Bounds on an excitation energy: 7 electrons in 6 orbitals of CH₃CH₂···H···SH with H1 1.09 Å from C2 and 2.62 Å from S

The reacting complex CH₃CH₂···H···SH, with H1 1.09 Å from C2 and 2.62 Å from S, in a straight line. Its heavy atoms lie in the xy plane. Bond lengths in Å: S–H10 1.33. We keep 7 electrons in 6 localized ROHF/def2-SVP orbitals of the doublet, and freeze the other 28. Filled in the mean field: 1 = σ(S–H10), 2 = σ(H1–C2), 3 = pz(S). Half filled: 4 = p(S). Empty: 5 = σ*(S–H10), 6 = σ*(H1–C2).
H = Σ h_pq E_pq + ½ Σ (pq|rs) (E_pq E_rs − δ_qr E_ps), where E_pq = a†_p↑ a_q↑ + a†_p↓ a_q↓. It is defined by these rounded integrals, in millihartree, with h_pq = h_qp and (pq|rs) = (qp|rs) = (rs|pq). Any others are small, and are set to zero.
h11 = −2864, h22 = −2223, h33 = −2390, h44 = −2428, h55 = −2054, h66 = −1351, h12 = −4, h14 = −23, h15 = −151, h16 = 10, h24 = −43, h25 = −3, h26 = −138, h45 = −9, h46 = 47, h56 = 4
(11|11) = 641, (11|22) = 170, (11|33) = 400, (11|44) = 401, (11|55) = 549, (11|66) = 173, (22|22) = 689, (22|33) = 175, (22|44) = 196, (22|55) = 168, (22|66) = 632, (33|33) = 473, (33|44) = 422, (33|55) = 385, (33|66) = 179, (44|44) = 476, (44|55) = 386, (44|66) = 201, (55|55) = 530, (55|66) = 171, (66|66) = 633
(13|13) = 28, (14|14) = 27, (15|15) = 130, (24|24) = 6, (26|26) = 152, (34|34) = 26, (35|35) = 21, (45|45) = 21, (46|46) = 6
(11|15) = −44, (11|16) = −4, (11|24) = 15, (11|26) = 23, (11|46) = −23, (22|14) = 11, (22|15) = 9, (22|24) = −38, (22|26) = 11, (22|45) = 5, (22|46) = 26, (33|15) = 69, (33|24) = 17, (33|26) = 25, (33|46) = −24, (44|15) = 70, (44|24) = 19, (44|26) = 30, (44|46) = −27, (55|15) = −56, (55|16) = −3, (55|24) = 15, (55|26) = 22, (55|46) = −21, (66|14) = 11, (66|15) = 10, (66|24) = −31, (66|26) = 7, (66|45) = 5, (66|46) = 27
(13|35) = 20, (14|16) = −3, (14|26) = 3, (14|45) = 20, (14|56) = −2, (15|24) = 3, (15|26) = 3, (15|46) = −7, (16|45) = −2, (23|34) = 2, (24|26) = 11, (24|46) = −3, (26|45) = 2, (26|46) = −10, (34|36) = −3, (45|56) = −2

How far is the second doublet level of one symmetry above the first, and what is that state made of? Answer with proved bounds. The answer is for this Hamiltonian, not the real molecule. The exact low levels and their states were computed first, by diagonalization. No proof relies on them, but they were used to pose the problem, and help to choose the symmetry, where to start, which bounds to try or keep and when to stop. A ket such as |u22du0⟩ is the normalized, spin-adapted configuration with those occupations n1, n2, …, where u and d are single electrons that raise and lower the running spin by ½ (Condon–Shortley phases, creators in orbital order). Numbers are shown rounded, so 0.00 need not be exactly zero, and bounds are rounded outwards. Any number whose inputs aren't all shown comes from unrounded values, and a list of the lowest or largest may stop within a tie.

Setting up
Every term of H conserves the parity of n3. E₁ ≤ E₂ ≤ … are the levels of H on the 115 doublet configurations of 7 electrons with n3 even.
Measure energies from ⟨222u00|H|222u00⟩ = −10676. The mean field of |222u00⟩, F_pq = h_pq + Σ_r n_r [(pq|rr) − ½(pr|rq)], has F11 = −723.5, F22 = −651, F33 = −386, F44 = −211, F55 = 374.5, F66 = 663, F24 = −9.5 and F46 = −13.5, with the rest at most 6 in size.
The lowest diagonal energies:
  |222u00⟩ at 0
  ⟨u22200|H|u22200⟩ = F44 − F11 + ½(44|44) − (11|44) + ½(14|14) = −211 + 723.5 + ½·476 − 401 + ½·27 = 363 (σ(S–H10) → p(S))
  ⟨2220u0|H|2220u0⟩ = F55 − F44 + ½(44|44) − (44|55) + ½(45|45) = 374.5 + 211 + ½·476 − 386 + ½·21 = 448 (p(S) → σ*(S–H10))
  |2202u0⟩ at 455

A lower bound on E₃
The bootstrap with a penalty was tried first, without success. Bounds on E₃, E₄, E₅ and E₆ were sought with four model spaces from a greedy search, and the one below was picked for a wide gap, favouring fewer states to follow. Gershgorin's theorem, with positive weights w, comes from a square (w_g c_f ± w_f c_g)² in the amplitudes of each two coupled configurations. Outside a chosen model space, it puts H above the diagonal matrix G_f = H_ff − R_f/w_f, with R_f = Σ |H_fg| w_g over the others outside. If the model space has m configurations, then by min-max level m + 1 is at least the lowest row G_f.
Take |222u00⟩ and |u22200⟩ as the model space. Equal weights give:
  |2220u0⟩: 448 − (152 to |2020u2⟩ + 115 to |u22020⟩ + 27 to |0222u0⟩ + 133 to 28 others) = 21
  |2202u0⟩: 455 − (152 to |2002u2⟩ + 113 to |u20220⟩ + 28 to |0222u0⟩ + 97 to 19 others) = 65
  |2u2200⟩: 485 − (130 to |0u2220⟩ + 63.7 to |uu22d0⟩ + 51.4 to |2u2u0d⟩ + 225.4 to 22 others) = 14.5
The other 110 rows are at least 238. So E₃ ≥ 14. No weights can lift every row above a configuration's second-order energy, the lowest root of t = H_ff − Σ H_fg²/(H_gg − t), since each neighbour g needs w_g ≥ |H_fg| w_f/(H_gg − t). The lowest root, for |2220u0⟩, is t = 448 − 115²/(1120 − t) − 152²/(2170 − t) − 26²/(455 − t) − … = 402. The true limit for weights is 389 (computed), the lowest level outside the model space if every coupling is made negative. To reach a target t, start at w = 1 and keep raising each weight to the first whole number above R_f/(H_ff − t).
Take the target t = 380, which bisection finds to be the highest multiple of 10 that weights of up to 40 reach. Six rows fall short, the worst needing 427/68 = 6.3 for |2220u0⟩, 390/75 = 5.2 for |2202u0⟩ and 471/105 = 4.5 for |2u2200⟩. The weights settle at 31 for |2220u0⟩; 27 for |2202u0⟩; 8 for |2u2200⟩; 6 for |u22020⟩; 5 for |u20220⟩; 4 for |2u2d0u⟩; 2 to 3 for 10 more; 1 elsewhere. For example:
  |2220u0⟩: 448 − (26·27 to |2202u0⟩ + 115·6 to |u22020⟩ + 665 to 29 others)/31 = 382
  |2202u0⟩: 455 − (26·31 to |2220u0⟩ + 113·5 to |u20220⟩ + 614 to 20 others)/27 = 381
So E₃ ≥ 380.

Trial states for E₁ and E₂
The eigenvalues θ₁ ≤ θ₂ ≤ … of H in a trial space of selected configurations (Ritz values) bound the levels from above. Their unit vectors φ_k, with the largest coefficient positive, have residuals r_k = (H − θ_k)φ_k outside that space. Select |222u00⟩ and |u22200⟩, and follow two states. Their matrix's lower triangle:
  |222u00⟩: 0
  |u22200⟩: 1, 363
Then θ = (0.0, 363.0) and |r|² = (41500, 36500). Here φ₁ = 1.00|222u00⟩ + …; φ₂ = 1.00|u22200⟩ + …. Lehmann's bound is Temple's for m states at once. If level m + 1 is at least β > θ_m, then levels 1 to m are at least the eigenvalues, in order, of the matrix L_kl = θ_k δ_kl − r_k·r_l/√((β − θ_k)(β − θ_l)). With β = 380, L11 = 0.0 − 41550/380 = −109.3, L22 = 363.003 − 36550/17.0 = −1787 and L12 = 25.2/√(380·17.0) = 0.31. Its eigenvalues give E₁ ≥ −1790 and E₂ ≥ −110. From here, aim for a window of at most 5 on E₂ − E₁.
Large residuals:
  |202u02⟩: H_ff = 1726, r₁ = 1.00·152 = 152, r₂ = 0.42
  |u02202⟩: H_ff = 2093, r₁ = −0.42, r₂ = 1.00·152 = 152
  |0222u0⟩: H_ff = 1122, r₁ = −0.29, r₂ = 1.00·105 = 105
  |022u20⟩: H_ff = 1431, r₁ = 1.00·130 = 130, r₂ = 0.36
This step's goal is to bring the window on E₁ below 2.3. Steps of up to four configurations were tried, but the best of each size falls short of that, so settle for a smaller one. Add |u02202⟩ and |0222u0⟩, the best two of these for the windows on E₁ and E₂. Then θ = (0.0, 335.8) and |r|² = (41500, 3790). With β = 380, L11 = 0.0 − 41500/380 = −109, L22 = 335.83 − 3790/44.2 = 250 and L12 = −68.0/√(380·44.2) = −0.52. Its eigenvalues give E₁ ≥ −110 and E₂ ≥ 250. Choosing by |r₁| gives θ = (−24.8, 363.0), |r|² = (2290, 36500), E₁ ≥ −1790, E₂ ≥ −31.
Large residuals:
  |2220u0⟩: H_ff = 448, r₁ = 1.1, r₂ = −23
  |2202u0⟩: H_ff = 455, r₁ = 0.07, r₂ = −23
  |202u02⟩: H_ff = 1726, r₁ = 152, r₂ = 0.36
  |u22020⟩: H_ff = 1120, r₁ = −0.07, r₂ = 23
  |u20220⟩: H_ff = 1126, r₁ = −0.07, r₂ = 23
  |uu220d⟩: H_ff = 1275, r₁ = −3.7, r₂ = 9.9
  |uu2d02⟩: H_ff = 2078.5, r₁ = −0.04, r₂ = 15
  |022u20⟩: H_ff = 1431, r₁ = 130, r₂ = 0.51
  |0022u2⟩: H_ff = 2852, r₁ = 0.06, r₂ = −29
This step's goal is to bring the window on E₁ below 2.3. Steps of up to six configurations were tried, but the best of each size falls short of that. The step taken has one more, so as not to split a near-tie in the estimates. Add all but |2220u0⟩ and |2202u0⟩, the best seven of these for the windows on E₁ and E₂. Then θ = (−24.8, 333.9) and |r|² = (2270, 1930). With β = 380, L11 = −24.8 − 2270/405 = −30.4, L22 = 333.91 − 1930/46.1 = 292 and L12 = 19.2/√(405·46.1) = 0.14. Its eigenvalues give E₁ ≥ −30.5 and E₂ ≥ 292. Choosing by |r₂| gives θ = (0.0, 323.5), |r|² = (41500, 2500), E₁ ≥ −109.3, E₂ ≥ 279.2.
The largest |r| are 27 on |2202u0⟩, 27 on |2220u0⟩ and 25 on |002u22⟩. Totals above each cut:
  above 10: eight configurations, gain 1.8, 12, share 89%, 74%
  above 5: 16 configurations, gain 1.8, 12, share 94%, 94%
  above 3: 25 configurations, gain 1.9, 12, share 98%, 98%
  above 2: 36 configurations, gain 1.9, 12, share 99.3%, 99.5%
Here the gains are second-order estimates, and the shares are parts of |r|², for each state in turn. This step's goal is to bring the window on E₂ below 2.3. Of the cuts on |r| that were tried (20, 10, 5 and 3), take the highest that meets the goal. Add all above 3, and then any whose new residuals are above it, which takes the trial space from 11 to 45 configurations. Then θ = (−26.903, 321.887) and |r|² = (51.4, 46.4). With β = 380, L11 = −26.9026 − 51.4/407 = −27.0289, L22 = 321.887 − 46.4/58.1 = 321.088 and L12 = 3.95/√(407·58.1) = 0.026. Its eigenvalues give E₁ ≥ −27.029 and E₂ ≥ 321.08.

Result
E₂ lies in [321.08, 321.887] and E₁ lies in [−27.029, −26.902]. So the excitation energy, E₂ − E₁, is between 321.08 + 26.902 = 347.982 and 321.887 + 27.029 = 348.916, or in [9.469, 9.495] eV. Diagonalization gives E₂ − E₁ = 348.79 (computed).

The state of E₂
Here φ₁ = 0.99|222u00⟩ − 0.09|022u20⟩ − 0.09|202u02⟩ − 0.04|u22du0⟩ + …; φ₂ = 0.94|u22200⟩ + 0.22|2220u0⟩ + 0.19|2202u0⟩ − 0.14|0222u0⟩ + …. As E₁ ≤ −26.902 and E₃ ≥ 380, every other level is at least 58.1 from θ₂. The part of φ₂ on those levels is then at most |r| over that distance, so φ₂ is within arcsin(6.81/58.1) = 0.12 radians of the true state. Angles obey the triangle inequality, so in the true state these configurations have the weights:
  |u22200⟩: cos²(arccos 0.938 ± 0.12), in [0.79, 0.95]
  |2220u0⟩: cos²(arccos 0.215 ± 0.12), in [0.00, 0.11]
  |2202u0⟩: cos²(arccos 0.195 ± 0.12), in [0.00, 0.10]

A second case: 5 electrons in 4 orbitals of CH₃CH₂···H···SH with H1 2.38 Å from C2 and 1.33 Å from S

The reacting complex CH₃CH₂···H···SH, with H1 2.38 Å from C2 and 1.33 Å from S, in a straight line. We keep 5 electrons in 4 localized ROHF/def2-SVP orbitals of the doublet, and freeze the other 30. Filled in the mean field: 1 = σ(H1–S), 2 = p(S). Half filled: 3 = sp(C2). Empty: 4 = σ*(H1–S).
Now H has these integrals:
h11 = −2323, h22 = −1764, h33 = −1172, h44 = −1516, h13 = 49, h14 = 16, h34 = −102
(11|11) = 637, (11|22) = 398, (11|33) = 222, (11|44) = 547, (22|22) = 469, (22|33) = 158, (22|44) = 380, (33|33) = 564, (33|44) = 233, (44|44) = 528
(12|12) = 28, (13|13) = 6, (14|14) = 129, (24|24) = 20, (34|34) = 14
(11|13) = −29, (11|14) = 50, (11|34) = 30, (22|13) = −24, (22|14) = −65, (22|34) = 28, (33|13) = 25, (33|14) = 42, (33|34) = −53, (44|13) = −18, (44|14) = 63, (44|34) = 27
(12|23) = −3, (12|24) = −19, (13|14) = 12, (13|34) = −5, (14|34) = −5, (23|24) = 3

How far is the third doublet level of one symmetry above the first, and what is that state made of? Answer with proved bounds. Again the exact levels and states were used to pose the problem, and help to choose the symmetry, where to start, which bounds to try or keep and when to stop.

Setting up
Every term of H conserves the parity of n2. E₁ ≤ E₂ ≤ … are the levels of H on the 11 doublet configurations of 5 electrons with n2 even.
Measure energies from ⟨22u0|H|22u0⟩ = 2h11 + 2h22 + h33 + (11|11) + (22|22) + 4(11|22) + 2(11|33) + 2(22|33) − 2(12|12) − (13|13) = −2·2323 − 2·1764 − 1172 + 637 + 469 + 4·398 + 2·222 + 2·158 − 2·28 − 6 = −5950. The mean field of |22u0⟩ has F11 = −699, F22 = −369, F33 = −136, F44 = 415, F13 = −12.5 and F34 = −27.5, with the rest at most 0.5 in size.
The lowest diagonal energies:
  |22u0⟩ at 0
  ⟨220u|H|220u⟩ = F44 − F33 + ½(33|33) − (33|44) + ½(34|34) = 415 + 136 + ½·564 − 233 + ½·14 = 607 (sp(C2) → σ*)
  ⟨u220|H|u220⟩ = F33 − F11 + ½(33|33) − (11|33) + ½(13|13) = −136 + 699 + ½·564 − 222 + ½·6 = 626 (σ → sp(C2))
  |u2du⟩ at 640.5, |u2ud⟩ at 771.5

A lower bound on E₄
Onsager's argument and a short sum of squares were tried first, but gave no gap wide enough to keep. Bounds on E₄, E₅, E₆ and E₇ were sought with four model spaces from a greedy search, and the one below was picked for a wide gap, favouring fewer states to follow.
Take |22u0⟩, |u2du⟩, |u220⟩ and |220u⟩ as the model space.
Take the target t = 0.3 H_ff + 520, the best for the fold below of ten that were tried, each raised by bisection as far as limited weights allow. Two rows fall short, needing 56/20 = 2.8 for |u2ud⟩ and 326/137 = 2.4 for |202u⟩. The weights settle at 8 for |202u⟩; 7 for |u2ud⟩; 4 for |20u2⟩; 3 for |u022⟩; 1 elsewhere. For example:
  |u2ud⟩: 771.5 − (23.3·4 to |20u2⟩ + 18 to |02u2⟩ + 22 to 3 others)/7 = 752
  |202u⟩: 938 − (218·3 to |u022⟩ + 80·4 to |20u2⟩ + 28 to |022u⟩)/8 = 813
Let i and j run over a model space, and on the span of the other configurations let H be at least a diagonal matrix with entries b_f > e. Completing the square in their amplitudes folds them into the effective Hamiltonian M_ij = H_ij − Σ_f H_if H_fj/(b_f − e) (Löwdin's partitioning). As H − e has no more negative eigenvalues than M − e, and M falls as e rises, level k is at least the lesser of e and M's k-th eigenvalue.
Fold into |22u0⟩, |u2du⟩, |u220⟩ and |220u⟩, with b_f = 0.3 H_ff + 520 and e = 705. This e is a round value near the best one, which was found numerically. The largest terms:
  |202u⟩: couplings −3, 4.2, 19, 0; H_ff = 938, b_f − e = 96
  |20u2⟩: couplings 20, −13, 0, −3; H_ff = 1085, b_f − e = 140.5
  |u2ud⟩: couplings 3.7, 100, −88, 6.1; H_ff = 771.5, b_f − e = 46
  |u202⟩: couplings 5, −14, 14, −18; H_ff = 1277, b_f − e = 198
  |022u⟩: couplings −12, 19, −6, 6; H_ff = 1419, b_f − e = 241
  |02u2⟩: couplings 129, −3.5, 5, −12; H_ff = 1463, b_f − e = 254
Then:
  M11 = 0 − 129²/254 − 20²/140.5 − 12²/241 − … = −69
  M22 = 640.5 − 100²/46.5 − 19²/241 − 13²/140.5 − … = 423
  M33 = 626 − 88²/46 − 19²/96 − 20²/310 − … = 452
  M44 = 607 − 18²/198 − 6.1²/46 − 12²/254 − … = 604
  M23 = 68 + 100·88/46 + 14·14/198 − 4.2·19/96 + … = 258
M's lower triangle:
  |22u0⟩: −69.5
  |u2du⟩: −8, 423
  |u220⟩: 4, 257.5, 452
  |220u⟩: 6, −72.6, 18, 604
Its eigenvalues are −70, 170, 600 and 709. So E₄ ≥ 705.

Trial states for E₁, E₂ and E₃
Select |22u0⟩, |u2du⟩, |u220⟩ and |220u⟩, and follow three states. Their matrix's lower triangle:
  |22u0⟩: 0
  |u2du⟩: −4.9, 640.5
  |u220⟩: 0, 67.9, 626
  |220u⟩: −1, −57.28, 5, 607
Then θ = (0.0, 536.3, 620.1) and |r|² = (17200, 14300, 4560). Here φ₁ = 1.00|22u0⟩ + 0.01|u2du⟩ + …; φ₂ = 0.65|u2du⟩ + 0.56|220u⟩ − 0.52|u220⟩ − 0.01|22u0⟩; φ₃ = 0.74|220u⟩ + 0.66|u220⟩ − 0.11|u2du⟩ + …. With β = 705, L11 = −0.04 − 17210/705 = −24.5, L22 = 536.28 − 14346/168.72 = 451.25, L33 = 620.1 − 4560/84.9 = 566.4, L12 = 1630/√(705·168.72) = 4.7, L13 = 1020/√(705·84.9) = 4.2 and L23 = 7455/√(168.72·84.9) = 62.3. Its eigenvalues give E₁ ≥ −24.6, E₂ ≥ 424 and E₃ ≥ 593.7. From here, aim for a window of at most 10 on E₃ − E₁.
Large residuals:
  |202u⟩: H_ff = 938, r₁ = −3.0, r₂ = −7.1, r₃ = 0.66·19 − 0.11·4.2 + 0.00030·3 = 12
  |u2ud⟩: H_ff = 771.5, r₁ = 4.6, r₂ = 0.65·100 + 0.52·88 + 0.56·6.1 − 0.0070·3.7 = 114, r₃ = −65
  |u022⟩: H_ff = 1650, r₁ = 0.00, r₂ = −9.0, r₃ = 0.66·20 − 0.11·2.1 = 13
  |02u2⟩: H_ff = 1463, r₁ = 1.00·129 − 0.0024·12 − 0.0080·3.5 − 0.00089·5 = 129, r₂ = −12, r₃ = −5.3
This step's goal is to bring the window on E₃ below 4.6. Steps of one configuration were tried first, but the best falls short of that. Add |u2ud⟩ and |02u2⟩, the best two of these for the windows on E₁ and E₃. Then θ = (−11.37, 485.21, 607.52) and |r|² = (703, 1000, 338). With β = 705, L11 = −11.368 − 703/716 = −12.35, L22 = 485.212 − 1000/220 = 480.7, L33 = 607.518 − 337.5/97.5 = 604.056, L12 = 503/√(716·220) = 1.3, L13 = 295/√(716·97.5) = 1.1 and L23 = −167/√(220·97.5) = −1.1. Its eigenvalues give E₁ ≥ −12.36, E₂ ≥ 480.6 and E₃ ≥ 604.06. Choosing by |r₃| gives θ = (−0.07, 485.16, 607.61), |r|² = (17200, 959, 431), E₁ ≥ −24.58, E₃ ≥ 603.27.

Result
E₃ lies in [604.06, 607.52] and E₁ lies in [−12.36, −11.36]. So the excitation energy, E₃ − E₁, is between 604.06 + 11.36 = 615.42 and 607.52 + 12.36 = 619.88, or in [16.74, 16.87] eV. Diagonalization gives E₃ − E₁ = 618.6 (computed).

The state of E₃
Here φ₁ = 1.00|22u0⟩ − 0.09|02u2⟩ + 0.01|u2du⟩ − 0.01|u2ud⟩ + …; φ₂ = 0.63|u2du⟩ − 0.57|u220⟩ − 0.40|u2ud⟩ + 0.34|220u⟩ + …; φ₃ = 0.87|220u⟩ + 0.45|u220⟩ + 0.18|u2ud⟩ + 0.05|u2du⟩ + …. As E₂ ≤ 485.22 and E₄ ≥ 705, every other level is at least 97.4 from θ₃. The part of φ₃ on those levels is then at most |r| over that distance, so φ₃ is within arcsin(18.4/97.48) = 0.19 radians of the true state. Angles obey the triangle inequality, so in the true state these configurations have the weights:
  |220u⟩: cos²(arccos 0.874 ± 0.19), in [0.58, 0.91]
  |u220⟩: cos²(arccos 0.449 ± 0.19), in [0.07, 0.38]
  |u2ud⟩: cos²(arccos 0.181 ± 0.19), in [0.00, 0.14]
The bootstrap bounds an operator from below by writing it, at fixed electron number and spin, as a constant plus spin-summed squares |O|² = O†O of combinations of aa, a†a† or a†a (the P, Q and G conditions). Its certificates are checked exactly but not printed. The bootstrap of H itself was also solved along the way, and gives the unused bound E₁ ≥ −12.1, which is tighter than the −12.36 used above.